Barta's bound for the XY model on a 6-site fragment of the face-centred cubic lattice

For 6 spins 1/2, H = Σ (−SᵢˣSⱼˣ − SᵢʸSⱼʸ) over 9 bonds: 1–2, 1–4, 1–5, 2–4, 2–5, 3–4, 3–6, 4–5, 4–6. Bound the lowest energy E with total Sᶻ = 0, and the step from E to the lowest energy with Sᶻ = 1.

Bounds are rounded outwards (lower ones down, upper ones up) unless marked “about”, and the stars' minima are rounded down. Errors and the step's range come from the printed bounds.

Every exchange element is −1/2, though the graph has odd loops, so E ≥ min Hψ/ψ for any ψ > 0 on the 20 configurations with 3 spins down. If a counts antiparallel bonds, ψ = 1 has Hψ/ψ = −0.5a. As a is at most 6 and averages 9×2×3×3/(6×5) = 27/5, −3 ≤ E ≤ −2.700.

Take ψ = tᵃ with t = 1.38. Exchanging an antiparallel bond's spins adds −½t^(the change in a) to the diagonal energy. The worst configuration at each a:
a | configurations | down spins of the worst | Hψ/ψ
6 | 12 | {1,2,3} | −½(5 + t⁻¹) ≥ −2.863
5 | 6 | {1,2,4} | −½(2t + 2 + t⁻²) ≥ −2.643
3 | 2 | {1,2,5} | −½(3t²) ≥ −2.857
So E ≥ −2.863. Raising t worsens the row a = 3, and lowering it a = 6. Numerically, those values of a hold 1.6% and 82% of the true state's weight.

For comparison, a star of d bonds with Sᶻ = m has its lowest level at −Δ/4 − ½√((d+1)²/4 + (Δ² − 1)m²) if |m| ≤ (d − 1)/2, where Δ = 0 is the zz coupling. Its polarized states, at Δd/4, lie higher. H is half the sum of the stars of 2, 3 and 5 bonds around every site, with the minima −½√(1.5² − 1×0.5²), −4/4 and −6/4, so E ≥ ½(−2×0.708 − 3×1 − 1.5) = −2.958.

The eigenvector certifies −2.82143 ≤ E ≤ −2.82142. Barta's and Rayleigh's bounds, each optimized, with parameters counted after symmetry and errors relative to that upper end:
  tᵃ (1 parameter): −2.862 (1.4%) and −2.8197 (0.061%)
  a factor per bond (2 parameters): −2.82143 (<0.001%) and −2.82142 (<0.001%)
  + pairs at distance 2 (2 parameters): −2.82143 (<0.001%) and −2.82142 (<0.001%)
Rayleigh's best t is about 1.491, and at its unrounded value Barta's bound is about −3.3.

With 2 spins down, such functions give [−2.50733, −2.50732]. So by them alone the step lies between −2.50733 + 2.82142 = 0.31409 and −2.50732 + 2.82143 = 0.31411. That sector's eigenvector certifies [−2.50733, −2.50732], and the two eigenvectors put the difference in [0.31409, 0.31411].